Ground-state phase diagram of the Ising model on the honeycomb lattice

The infinite honeycomb lattice consists of the integer points (x, y) with x − y not divisible by 3, with metric R² = x² + xy + y². Each site has a spin σ = ±1, and H = Σ J σᵢσⱼ + Σ Y σᵢσⱼσₖσₗ, counting each pair once, with couplings labelled by symmetry class. Y acts on every image of the 4-site cluster (1,0), (2,0), (0,1), (1,2) (3 per site).

class | R² | example | pairs per site
1 | 1 | (1,0) to (0,1) | 3/2
2 | 3 | (2,0) to (0,1) | 3

Bound the ground-state energy per site, E₀, for all real J₁, J₂ and Y.

With spatial averages C = ⟨σᵢσⱼ⟩ and U = ⟨σᵢσⱼσₖσₗ⟩, the energy per site is E = (3/2)J₁C₁ + 3J₂C₂ + 3YU. An inequality that holds in every state of a small cluster can be averaged over all the cluster's symmetry images. That makes it a linear constraint on these moments in any configuration, periodic or not. Below, a, b, c, … are the values on a cluster's sites, in order, and brackets give the classes of their pairs.

On the triangle a (1,0), b (2,0), c (0,1) [ab, ac in class 1; bc in 2], ⟨(b+c−a)²⟩ = 3 − 4C₁ + 2C₂ ≥ 1, as the sum is odd, so L₁ = 1 − 2C₁ + C₂ ≥ 0.
On the equilateral triangle a (2,0), b (0,1), c (1,2) [all pairs in class 2], (a+b+c)² ≥ 1 gives L₂ = 1 + 3C₂ ≥ 0.
On the sites of L₁, (a+b+c)² ≥ 1 gives L₃ = 1 + 2C₁ + C₂ ≥ 0.
On a (1,0), b (2,0), c (0,1), d (1,2), add these lines, whose means follow the arrows:
  −(ab + ac) → −2C₁
  −(bd + cd) → −2C₂
  2abcd → 2U
Over 2⁴ states the least sum is −2, so L₄ = 1 − C₁ − C₂ + U ≥ 0.
On the sites of L₄, add:
  ab + ac → 2C₁
  −(bd + cd) → −2C₂
  −2abcd → −2U
Over 2⁴ states the least sum is −2, so L₅ = 1 + C₁ − C₂ − U ≥ 0.
On a (1,0), b (2,0), c (0,1), d (2,1), e (0,2), add:
  −(ab + ac + bd + ce) → −4C₁
  bc − de → 0, in class 2
  abde + acde → 2U
Over 2⁵ states the least sum is −2, so L₆ = 1 − 2C₁ + U ≥ 0.
On the sites of L₆, add:
  bc → C₂
  −(abde + acde) → −2U
Over 2⁵ states the least sum is −1, so L₇ = 1 + C₂ − 2U ≥ 0.
On the sites of L₆, add:
  bc → C₂
  abde + acde → 2U
Over 2⁵ states the least sum is −1, so L₈ = 1 + C₂ + 2U ≥ 0.
On the sites of L₆, add:
  ab + ac + bd + ce → 4C₁
  bc − de → 0, in class 2
  −(abde + acde) → −2U
Over 2⁵ states the least sum is −2, so L₉ = 1 + 2C₁ − U ≥ 0.
On the regular hexagon a (1,0), b (2,0), c (0,1), d (2,1), e (0,2), f (1,2), add:
  −(ab + ac + bd + ce + df + ef) → −6C₁
  2(abcf + abde + acde + adef + bcdf + bcef) → 12U
Over 2⁶ states the least sum is −6, so L₁₀ = 1 − C₁ + 2U ≥ 0.
On the sites of L₁₀, add:
  ab + ac + bd + ce + df + ef → 6C₁
  −2(abcf + abde + acde + adef + bcdf + bcef) → −12U
Over 2⁶ states the least sum is −6, so L₁₁ = 1 + C₁ − 2U ≥ 0.

These enclose a polytope with 8 vertices. As E is linear, its least value at a vertex bounds E₀ from below.

vertex | k with Lₖ = 0 | C₁ | C₂ | U | E
I | 1, 4, 5, 6, 7, 11 | 1 | 1 | 1 | (3J₁ + 6J₂ + 6Y)/2
II | 3, 4, 5, 8, 9, 10 | −1 | 1 | −1 | (6J₂ − 3J₁ − 6Y)/2
III | 1, 2, 7 | 1/3 | −1/3 | 1/3 | (J₁ − 2J₂ + 2Y)/2
IV | 2, 3, 8 | −1/3 | −1/3 | −1/3 | (−J₁ − 2J₂ − 2Y)/2
V | 4, 6, 10 | 1/3 | 1/3 | −1/3 | (J₁ + 2J₂ − 2Y)/2
VI | 5, 9, 11 | −1/3 | 1/3 | 1/3 | (2J₂ + 2Y − J₁)/2
VII | 1, 2, 6, 8, 10 | 1/3 | −1/3 | −1/3 | (J₁ − 2J₂ − 2Y)/2
VIII | 2, 3, 7, 9, 11 | −1/3 | −1/3 | 1/3 | (2Y − J₁ − 2J₂)/2

Periodic structures realize these:
I: σ = +1 everywhere.
II: σ = −1 only where x − y ≡ 1 mod 3 (2-site cell).
III: σ = −1 only where x − y ≡ 1, 2 mod 6 (4-site cell).
IV: σ = −1 only where x + y ≡ 0 mod 2 (4-site cell).
V: σ = −1 only at (1,0), with periods (3,0), (0,3) (6-site √3×√3 cell).
VI: σ = +1 only at (2,0), (0,1), with periods (3,0), (0,3) (6-site √3×√3 cell).
VII: σ = −1 only where y ≡ 0, 1 mod 4 (8-site cell).
VIII: σ = −1 only where 4x − y ≡ 1, 2, 4, 11 mod 12 (8-site cell).

As all 8 are realized, the bound is always exact. A realized vertex is a ground state wherever no adjacent vertex (in brackets) is lower, for example:
II: J₁ + 2Y ≥ 0 (I), J₁ + 2Y ≥ 4J₂ (IV), J₁ + Y ≥ J₂ (V), J₁ + 4Y ≥ 2J₂ (VI), J₁ + Y ≥ 2J₂ (VII), J₁ + 4Y ≥ 4J₂ (VIII).
III: J₁ + 4J₂ + 2Y ≥ 0 (I), Y ≤ 0 (VII), J₁ ≤ 0 (VIII).
IV: 4J₂ ≥ J₁ + 2Y (II), J₁ ≥ 0 (VII), Y ≥ 0 (VIII).
V: J₁ + 2J₂ + 4Y ≥ 0 (I), J₂ ≥ J₁ + Y (II), J₂ ≤ 0 (VII).
VI: J₁ + J₂ + Y ≥ 0 (I), 2J₂ ≥ J₁ + 4Y (II), J₂ ≤ 0 (VIII).
VII: J₁ + 4J₂ + 4Y ≥ 0 (I), 2J₂ ≥ J₁ + Y (II), Y ≥ 0 (III), J₁ ≤ 0 (IV), J₂ ≥ 0 (V).
VIII: J₁ + 2J₂ + Y ≥ 0 (I), 4J₂ ≥ J₁ + 4Y (II), J₁ ≥ 0 (III), Y ≤ 0 (IV), J₂ ≥ 0 (VI).

The last table starts from the box in which each moment has its own range, and admits the Lₖ by cluster size. It counts the region's vertices and those that a structure realizes. The searches whose results were kept took 0.8 s.

inequalities | vertices | realized | relative volume
none | 8 | 2 | 7.36
up to 3 sites | 8 | 2 | 3.27
up to 4 sites | 6 | 2 | 1.64
up to 5 sites | 8 | 6 | 1.05
up to 6 sites | 8 | 8 | 1.00